An electron in a layer with a Coulomb-like wall potential, an electric field and a magnetic field: local-energy bounds

In effective atomic units, H = −½ d²/dz² − 0.5/z + 5z + 18(z − 0.25)² acts in the 1D continuum region 0 < z < 1, with ψ = 0 on both walls. The electric force is 5, towards the left wall. A magnetic field B = 6 lies in the plane of the walls, and the momentum along them centres its parabola at z = 0.25. Bound E, the lowest level, from both sides.

Bounds, including intermediate ones, are rounded outwards (lower ones down, upper ones up). Gaps and shortfalls come from the printed numbers.

The terms 1.125 − 4z + 18z² are at least 0.901. Removing the wall at z = 1 lowers every level, to the Coulomb level n = 1, so E ≥ −0.5²/(2·1²) + 0.901 = 0.7760. A share 0.16 of the kinetic energy holds −0.5/z above its level n = 1, −0.125/0.16. The other 0.84 sees the empty cavity, whose lowest level exceeds 4.934, so E ≥ 0.84·4.934 − 0.125/0.16 + 0.901 ≥ 4.264. The tangent 0.5/z ≤ (3/32)/z² + 2/3 turns the empty cavity's Bessel order 1/2 into 1/4. That function's first positive zero exceeds 2.78, so E ≥ 2.78²/2 − 2/3 + 0.901 ≥ 4.098.

Put z = x and write ψ = f(x). On 0 < x < 1,
  Hf = [−4x f″ − (4 − 9x + 32x² − 144x³)f]/(8x).
The boundary conditions are f(0) = 0 and f(1) = 0. If f > 0 inside, E lies between the extremes of the local energy e = Hf/f (Barta). For e to stay finite, f needs f″(0) = −f′(0) and f″(1) = 0.

For f = a₀ + a₁x + a₂x² + a₃x³ + a₄x⁴ that means a₀ = 0, a₁ + 2a₂ = 0, a₀ + a₁ + a₂ + a₃ + a₄ = 0 and a₂ + 3a₃ + 6a₄ = 0, so f = 6x − 3x² − 7x³ + 4x⁴ = x(1 − x)(6 + 3x − 4x²). Then e = (234 − 149x + 732x² + 560x³ − 576x⁴)/(48 + 24x − 32x²), which is least near x = 0.13 and greatest at x = 1, so 4.5 ≤ E ≤ 20.025.

Degree 5 allows:
  f = x(1 − x)(2 + x − 4x² + 2x³) = 2x − x² − 5x³ + 6x⁴ − 2x⁵,
  f′ = 2 − 2x − 15x² + 24x³ − 10x⁴,
  f″ = −2 − 30x + 72x² − 40x³,
  8x·Hf = 142x² − 341x³ + 411x⁴ + 78x⁵ − 930x⁶ + 928x⁷ − 288x⁸,
  e = (142 − 199x + 212x² + 290x³ − 640x⁴ + 288x⁵)/(16 + 8x − 32x² + 16x³).
Expand both polynomials in x^j(1 − x)^(5 − j):
j | numerator | denominator | ratio
0 | 142 | 16 | 8.88
1 | 511 | 88 | 5.81
2 | 836 | 160 | 5.23
3 | 1152 | 128 | 9.00
4 | 490 | 48 | 10.21
5 | 93 | 8 | 11.63
The denominators are positive, so f has no other zero and e is a weighted mean of the ratios. Rows 2 and 5, rounded outwards, prove 5.22 ≤ E ≤ 11.63. Subdivision sharpens that to 6.56 ≤ E ≤ 11.63, with e least near x = 0.31.

Degree 10 does better:
  f = x(1 − x)(30 + 15x − 45x² − 40x³ + 29x⁴ + 127x⁵ − 174x⁶ + 84x⁷ − 14x⁸) = 30x − 15x² − 60x³ + 5x⁴ + 69x⁵ + 98x⁶ − 301x⁷ + 258x⁸ − 98x⁹ + 14x¹⁰,
  f′ = 30 − 30x − 180x² + 20x³ + 345x⁴ + 588x⁵ − 2107x⁶ + 2064x⁷ − 882x⁸ + 140x⁹,
  f″ = −30 − 360x + 60x² + 1380x³ + 2940x⁴ − 12642x⁵ + 14448x⁶ − 7056x⁷ + 1260x⁸,
  8x·Hf = 1770x² − 1095x³ − 1280x⁴ − 12231x⁵ + 41997x⁶ − 57194x⁷ + 31283x⁸ + 21418x⁹ − 52538x¹⁰ + 40414x¹¹ − 14560x¹² + 2016x¹³,
  e = (1770 + 675x − 605x² − 12836x³ + 29161x⁴ − 28033x⁵ + 3250x⁶ + 24668x⁷ − 27870x⁸ + 12544x⁹ − 2016x¹⁰)/(240 + 120x − 360x² − 320x³ + 232x⁴ + 1016x⁵ − 1392x⁶ + 672x⁷ − 112x⁸).
Expand both polynomials in x^j(1 − x)^(10 − j):
j | numerator | denominator | ratio
0 | 1770 | 240 | 7.375
1 | 18375 | 2520 | 7.292
2 | 85120 | 11520 | 7.389
3 | 219024 | 29920 | 7.320
4 | 350769 | 48392 | 7.248
5 | 374587 | 51128 | 7.326
6 | 265640 | 36288 | 7.320
7 | 126518 | 17424 | 7.261
8 | 40173 | 5512 | 7.288
9 | 7692 | 1056 | 7.284
10 | 708 | 96 | 7.375
Rows 4 and 2 prove 7.248 ≤ E ≤ 7.389. Subdivision sharpens that to 7.292 ≤ E ≤ 7.376, with e least near x = 0.76.

The next level is Δ ≈ 15.9 higher. Polynomials fitted to flatten e about a numerical solution's energy, checked exactly, give:
degree | lower | upper | gap/Δ | seconds
6 | 6.5 | 8.5 | 0.13 | 0.008
8 | 7.21 | 7.41 | 0.013 | 0.01
10 | 7.3079 | 7.3149 | 4.4e-4 | 0.01
12 | 7.31122 | 7.31154 | 2.0e-5 | 0.02
15 | 7.3113771 | 7.3113804 | 2.1e-7 | 0.03

At E ≈ 7.3114 the eigenfunction's series begins x − 0.5x² − 1.98x³ + 0.0138x⁴ + 3.22x⁵, and f/30 begins x − 0.5x² − 2x³ + 0.167x⁴ + 2.3x⁵. The printed f of degree 10 has ⟨z⟩ ≈ 0.4298, against 0.4301 for the eigenfunction (both uncertified). Its bounds are 0.0053 Δ apart, while its mean energy is only 6.6e-7 Δ above E (from unrounded values). The comparison bounds fall short of the best upper bound by 0.41 Δ (free atom), 0.19 Δ (shared kinetic energy) and 0.20 Δ (inverse-square tangent).

The lowest level of H + gz is concave in g, with slope ⟨z⟩. Local-energy bounds put it above 7.354370 at g = 0.1, above 7.268349 at g = −0.1 and below 7.311379 at g = 0. The two chords give 0.42991 ≤ ⟨z⟩ ≤ 0.43030.